The three lowest ³S levels of C⁴⁺, with all forces screened at κ = 0.04

Two electrons move in continuous space around a fixed nucleus of charge 6. In atomic units,
H = p₁²/2 + p₂²/2 − 6exp(−0.04r₁)/r₁ − 6exp(−0.04r₂)/r₂ + exp(−0.04r₁₂)/r₁₂.
The ³S sector has L = 0, even parity and antisymmetry in the positions of 1 and 2. Its continuum starts at E∞, the screened 1s energy of C⁵⁺. Enclose its lowest levels E₁ ≤ E₂ ≤ E₃, relative to the binding energies Bₖ = E∞ − Eₖ, taking the bound on E₄ from a homotopy.

Bounds and the final ranges are rounded outwards (lower ends down, upper ends up), but Ritz values along the path to the nearest. Gaps, shortfalls and margins come from the printed numbers, unless stated otherwise.

The start. Dropping exp(−0.04r₁₂)/r₁₂ leaves H(0), two electrons in −6exp(−0.04r)/r. Counting nodes in interval arithmetic gives −17.761194716 ≤ E∞ ≤ −17.761194714. Every other orbital lies above −4.3, and twice that exceeds E∞, so below E∞ one electron stays in 1s. Screening raises a level by between 0 and 0.24:
orbital | Coulomb | screened ≥ | Coulomb + 0.24
2s | −4.500000 | −4.264742 | −4.260000
3s | −2.000000 | −1.770507 | −1.760000
4s | −1.125000 | −0.903178 | −0.885000
5s | −0.720000 | −0.507616 | −0.480000
6s | −0.500000 | −0.298497 | −0.260000
7s | −0.367347 | −0.177858 | −0.127347
8s | −0.281250 | −0.104703 | −0.041250
Adding E∞, the lowest ³S levels of H(0) are at least −22.0260 (1s2s), −19.5318 (1s3s), −18.6644 (1s4s), −18.2689 (1s5s), −18.0597 (1s6s), −17.9391 (1s7s) and −17.8659 (1s8s).

The homotopy. H(t) = H(0) + t exp(−0.04r₁₂)/r₁₂ increases with t, so a lower bound on a level holds for all later t. Each step picks a t at which level j is still under the known bound ρ on level j + 1, and bounds level j by Temple's inequality, Eⱼ ≥ ⟨H⟩ − σ²/(ρ − ⟨H⟩), for a function of 93 terms with variance σ². It starts from H(0)'s level 7, and rounds each bound down:
t | known | ⟨H(t)⟩ | σ² | new
1 | E₇ ≥ −17.8659 | −17.87062 | 6.92e-6 | E₆ ≥ −17.8721
1 | E₆ ≥ −17.8721 | −17.95450 | 4.44e-5 | E₅ ≥ −17.9551
1 | E₅ ≥ −17.9551 | −18.08424 | 0.002627 | E₄ ≥ −18.1046
So the index falls from 7 to 4, and that level's Ritz value at t = 1 is −18.1045.

The lowest Ritz values along the path, in the homotopy's space of 93 terms:
t | E₁ | E₂ | E₃ | E₄ | E₅
0 | −22.0259 | −19.5316 | −18.6643 | −18.2688 | −18.0596
0.25 | −21.7569 | −19.4029 | −18.5925 | −18.2249 | −18.0314
0.5 | −21.4939 | −19.2783 | −18.5234 | −18.1829 | −18.0046
0.75 | −21.2370 | −19.1578 | −18.4570 | −18.1427 | −17.9791
1 | −20.9863 | −19.0414 | −18.3932 | −18.1045 | −17.9549

Temple and Lehmann. Take the bound on E₄ as ρ = −18.1046. No level lies between E₃ and ρ, so (H − E₃)(H + 18.1046) ≥ 0. Any ψ with ⟨H⟩ < −18.1046 and variance σ² then gives E₃ ≥ ⟨H⟩ − σ²/(−18.1046 − ⟨H⟩). Temple's bound uses the third Rayleigh–Ritz function, and Lehmann's the function that maximizes the right-hand side, among
ψ = P(Ω) exp(−6r₁ − 1.2r₂) + P(Ω − 2) exp(−9r₁ − 9r₂) − (1 ↔ 2),
where each P(n) is any polynomial of degree n in r₁, r₂, r₁₂ (absent for n < 0). The table gives the Ritz upper bound, that function's variance, the two lower bounds, and the gap from Lehmann to Ritz.
Ω | terms | Ritz | σ² | Temple | Lehmann | gap/B₃ | seconds
1 | 4 | 0.22 | 180 | – | – | – | 0.01
2 | 10 | −17.51 | 48.9 | – | – | – | 0.02
3 | 21 | −18.388 | 0.136 | −18.87 | −18.403 | 0.024 | 0.06
4 | 38 | −18.39307 | 0.00951 | −18.427 | −18.3944 | 0.0021 | 0.1
5 | 63 | −18.39321 | 5.73e-4 | −18.3952 | −18.39344 | 3.6e-4 | 0.3
6 | 97 | −18.393218 | 7.15e-5 | −18.39347 | −18.393272 | 8.5e-5 | 0.7
7 | 142 | −18.3932191 | 1.22e-5 | −18.393262 | −18.3932273 | 1.3e-5 | 2
8 | 199 | −18.3932191 | 1.82e-6 | −18.3932255 | −18.3932204 | 2.1e-6 | 4
Up to Ω = 2 the Ritz value exceeds −18.1046, so no lower bound is given. At Ω = 3, by the unrounded values, Lehmann gives up about 0.0016 in ⟨H⟩ to cut σ² from 0.136 to 0.00446. Interval arithmetic certifies −18.3932204 ≤ E₃ ≤ −18.3932191, and the upper bound gives the scale B₃ ≈ 0.6320.

A certificate of 10 terms:
ψ = (1 − 4.89r₂ − 0.119r₁₂ + 4.96r₂² + 0.0752r₁₂² − 1.4r₂³ − 0.0174r₁₂³ + 0.0806r₂⁴ + 0.00169r₂r₁₂³) exp(−6r₁ − 1.2r₂) + (1.05r₂r₁₂) exp(−9r₁ − 9r₂) − (1 ↔ 2)
has ⟨H⟩ ≈ −18.39186 and σ² ≈ 0.00161. Subtracting 0.00161/0.28726 gives E₃ ≥ −18.3975, which is 0.0068 B₃ short of the upper bound. Refitting without each term in turn, with unrounded coefficients, multiplies the shortfall by 13, 15, 4.6, 13, 2.9, 7.8, 1.9, 2.8, 1.4, 1.7.

Where the slack in E₃ is. By quadrature, each range of the larger distance holds these shares of the Ritz function's probability and variance:
max(r₁, r₂) | probability at Ω = 6 | σ² at Ω = 3 | σ² at Ω = 6
below 0.08 | < 0.1% | 9.4% | 9.4%
0.08 to 0.6 | 1.0% | 79.2% | 65.6%
0.6 to 5 | 55.5% | 10.1% | 22.3%
5 to 10 | 43.4% | 1.3% | 2.3%
above 10 | 0.1% | < 0.1% | 0.4%

Level 2. The lower bound on E₃, rounded down, now serves as ρ = −18.394, with
ψ = P(Ω) exp(−6r₁ − 1.7r₂) + P(Ω − 2) exp(−9r₁ − 9r₂) − (1 ↔ 2).
Ω | terms | Ritz | σ² | Temple | Lehmann | gap/B₂ | seconds
1 | 4 | −17.7 | 66.7 | – | – | – | 0.01
2 | 10 | −19.0408 | 0.0234 | −19.077 | −19.0480 | 0.0056 | 0.03
3 | 21 | −19.0414 | 0.00147 | −19.0437 | −19.0427 | 0.0010 | 0.08
4 | 38 | −19.041433 | 2.19e-4 | −19.04178 | −19.04165 | 1.7e-4 | 0.2
5 | 63 | −19.041434 | 8.94e-5 | −19.04158 | −19.041479 | 3.5e-5 | 0.4
6 | 97 | −19.0414351 | 1.76e-5 | −19.041463 | −19.0414448 | 7.6e-6 | 1
7 | 142 | −19.0414352 | 2.82e-6 | −19.0414396 | −19.0414365 | 1.0e-6 | 2
Up to Ω = 1 the Ritz value exceeds −18.394, so no lower bound is given. At Ω = 2, by the unrounded values, Lehmann gives up about 4.2e-4 in ⟨H⟩ to cut σ² from 0.0234 to 0.00487. So −19.0414365 ≤ E₂ ≤ −19.0414352, and the upper bound gives the scale B₂ ≈ 1.280.

A certificate of 9 terms:
ψ = (1 − 4.39r₂ − 0.143r₁₂ + 2.92r₂² − 0.00198r₁r₁₂ + 0.0719r₁₂² − 0.0812r₂³ − 0.00918r₁₂³) exp(−6r₁ − 1.7r₂) + (1.12r₂r₁₂) exp(−9r₁ − 9r₂) − (1 ↔ 2)
has ⟨H⟩ ≈ −19.04138 and σ² ≈ 0.00225. Subtracting 0.00225/0.64738 gives E₂ ≥ −19.0449, which is 0.0027 B₂ short of the upper bound. Refitted without each term in turn, the shortfall grows by factors of 22, 28, 4.7, 15, 1.0, 2.3, 1.2, 1.3, 1.9.

What mattered for E₂. With the space at Ω = 6 restricted in one way at a time, the unrounded bounds lie this far from the unrounded Ritz value at Ω = 7, in units of B₂:
restriction | terms | Ritz above | Lehmann below
full space | 97 | 3.5e-8 | 7.5e-6
without exp(−9r₁ − 9r₂) | 84 | 3.6e-7 | 4.9e-5
no r₁₂ in P | 34 | 3.1e-4 | 0.0024
even powers of r₁₂ in P | 58 | 3.0e-5 | 0.0015
P linear in r₁₂ | 59 | 4.1e-6 | 4.9e-4
P quadratic in r₁₂ | 76 | 1.7e-7 | 4.1e-5

Level 1. The lower bound on E₂, rounded down, now serves as ρ = −19.05, with
ψ = P(Ω) exp(−6r₁ − 3.2r₂) + P(Ω − 2) exp(−9r₁ − 9r₂) − (1 ↔ 2).
Ω | terms | Ritz | σ² | Temple | Lehmann | gap/B₁ | seconds
0 | 1 | −18.4 | 148 | – | – | – | 0.03
1 | 4 | −20.92 | 2.37 | −22.2 | −21.14 | 0.068 | 0.03
2 | 10 | −20.9846 | 0.0941 | −21.034 | −20.9889 | 0.0013 | 0.04
3 | 21 | −20.98622 | 0.00388 | −20.9883 | −20.98637 | 4.7e-5 | 0.1
4 | 38 | −20.9862618 | 5.18e-5 | −20.986289 | −20.986276 | 4.4e-6 | 0.3
6 | 97 | −20.98626214 | 2.73e-6 | −20.9862636 | −20.98626280 | 2.0e-7 | 2
Up to Ω = 0 the Ritz value exceeds −19.05, so no lower bound is given. At Ω = 2, by the unrounded values, Lehmann gives up about 0.0044 in ⟨H⟩ to cut σ² from 0.0941 to 0.0167. So −20.98626280 ≤ E₁ ≤ −20.98626214, and the upper bound gives the scale B₁ ≈ 3.225.

A certificate of 8 terms:
ψ = (r₁₂ + 26r₂² − 2.7r₁r₂ − 3.8r₁² + 2.6r₁r₁₂ − 7.8r₂³ + 2.4r₁²r₂ + 3.5r₂⁴) exp(−6r₁ − 3.2r₂) − (1 ↔ 2)
has ⟨H⟩ ≈ −20.98526 and σ² ≈ 0.00604. Subtracting 0.00604/1.93526 gives E₁ ≥ −20.9884, which is 6.6e-4 B₁ short of the upper bound. Refitted without each term in turn, the shortfall grows by factors of 15, 100, 4.8, 2.6, 4.7, 4.3, 1.5, 3.0.

Uncertified moments of three trial functions for E₁, where a cusp is the mean logarithmic slope of ψ at contact:
function | Ritz, Ω = 2 | Lehmann, Ω = 2 | Ritz, Ω = 6
⟨r₁⟩ = ⟨r₂⟩ | 0.6719 | 0.6566 | 0.6774
⟨r₁₂⟩ | 1.135 | 1.106 | 1.145
⟨1/r₁₂⟩ | 1.034 | 1.059 | 1.029
cusp in r₁ (Kato's value: −6) | −5.981 | −5.997 | −6.000

What the starting level buys:
start at t = 0 | steps in t | E₄ ≥ | margin over E₃'s upper bound, in B₃
E₄ ≥ −18.2689 | none | −18.2689 | 0.20
E₅ ≥ −18.0597 | 1 | −18.105 | 0.46
E₆ ≥ −17.9391 | 1, 1 | −18.1047 | 0.46
E₇ ≥ −17.8659 | 1, 1, 1 | −18.1046 | 0.46

What follows. One unit of energy is about 27.211 eV, and the approximate values come from the lower ends. The last 2 columns show how far each lower bound falls short of the best upper one, divided by that level's scale.
k | Bₖ | ≈ Bₖ in eV | H(0) | Lehmann
1 | 3.22506742 to 3.22506809 | 87.8 | 0.32 | 2.0e-7
2 | 1.2802404 to 1.2802418 | 34.8 | 0.38 | 1.0e-6
3 | 0.6320243 to 0.6320257 | 17.2 | 0.43 | 2.1e-6
The fourth ³S level is bound by at most 0.35.